5 particles with the Yukawa repulsion exp(−2r)/r in a periodic 2D cell

5 identical classical particles lie in a periodic cell of area 5, which is a 60° rhombus. They and their images interact by v(r) = exp(−2r)/r. Enclose e₀, the least value of the energy per particle e.

Bounds, including those on the frustration, are rounded outwards (lower ones down, upper ones up). Gaps come from the printed bounds.

The edges are 2.403, 2.403, and the wave exp(2πik·x) with indices (n₁ n₂) has k² = q/4.33, where q = n₁² + n₂² − n₁n₂. Take Ewald's split v = s + w with s = ∫ exp(−τr²) exp(−1/τ) dτ/√(πτ) over τ > π, and let a hat denote the Fourier transform. Then e = b + ½ Σ s(r) + ½ Σ m ŵ(k). The first sum is over a particle's partners and images, averaged over particles, and the second over k ≠ 0, with m = |Σ exp(2πik·x)|²/25. The constant is b = [ŵ(0) − w(0)]/2 = 0.36505. Both sums are nonnegative, so e₀ ≥ 0.3650.

A Bravais lattice fits if its reciprocal basis has integer indices with determinant ±5. The best found are:
basis | q | first three r (partners) | ½ Σ s | ½ Σ m ŵ | e, at most
(1 2) (3 1) | 3, 7 | 0.832 (2), 1.271 (4), 1.665 (2) | 0.03666 | 0.03019 | 0.4319
(1 0) (3 5) | 1, 19 | 0.481 (2), 0.961 (2), 1.442 (2) | 0.408 | 0.269 | 1.043
The best of 302 numerical descents is lower by 0.0176. Its fractional coordinates are about (0 0), (0.09 0.57), (0.43 0.91), (0.52 0.24), (0.76 0.48). A particle's nearest partners average 2.4 at 0.93 and 1.2 at 1.00, and its verified energy gives e₀ ≤ 0.4143.

Following Delsarte and Yudin, move a function g(x) = Σ g_k cos(2πk·x)/5 from the first sum to the second. Both stay nonnegative if g lies below s summed over images and g_k ≥ −ŵ(k), and the bound rises by [g₀ − g(0)]/2. Linear programs find g, and Taylor bounds on boxes prove the inequality. Gaps are relative to the 0.0493 between b and the upper bound. Unused waves have g_k = 0, so their ½ Σ m ŵ is dropped, which is listed for the best trial on the same scale. The relaxed (dual) optimum can give an unused wave an impossible m ≤ −0.002, and the first with k² < 5.5 is named.
q up to | waves | lower bound | gap | dropped | violated | seconds
1 | 6 | 0.3831 | 63% | 47% | m(2 1) = −0.12 | 0.1
4 | 18 | 0.4017 | 26% | 3.6% | – | 0.05
9 | 36 | 0.4029 | 23% | under 0.1% | m(4 3) = −0.10 | 0.09
13 | 54 | 0.4030 | 23% | under 0.1% | – | 0.06
21 | 84 | no gain | – | under 0.1% | – | 0.06
So 0.4030 ≤ e₀ ≤ 0.4143.

Some waves of the best certificate, with m averaged over those related by symmetry (uncertified; 0 means zero within the solvers' tolerance):
indices | number | q | k | ŵ | ŵ + g_k | m, relaxed | m, trial
(1 1) | 6 | 1 | 0.481 | 0.258 | 0.284 | 0 | 0.00075
(2 1) | 6 | 3 | 0.832 | 0.0286 | 0.0137 | 0 | 0.19
(2 2) | 6 | 4 | 0.961 | 0.0110 | 0 | 0.50 | 0.16
(3 2) | 12 | 7 | 1.271 | 0.000777 | 0 | 0.25 | 0.36
(3 3) | 6 | 9 | 1.442 | 0.000146 | 0 | 0.27 | 0.27
(4 2) | 6 | 12 | 1.665 | 1.27×10⁻⁵ | 0 | 0.11 | 0.050
(4 3) | 12 | 13 | 1.733 | 5.71×10⁻⁶ | 3.4×10⁻⁶ | 0 | 0.0046
(4 4) | 6 | 16 | 1.922 | 5.34×10⁻⁷ | 0 | 0.12 | 0.15
(5 3) | 12 | 19 | 2.095 | 5.15×10⁻⁸ | 0 | 0.42 | 0.27
Over all waves, and from unrounded values, the trial's ½ Σ (ŵ + g_k) m is 75% of the gap, with 70% from (2 1), and its pairs' s − g is the rest.

The infinite triangular crystal has e = 0.39354. This cell provably frustrates it, by between 0.0094 and 0.021 per particle.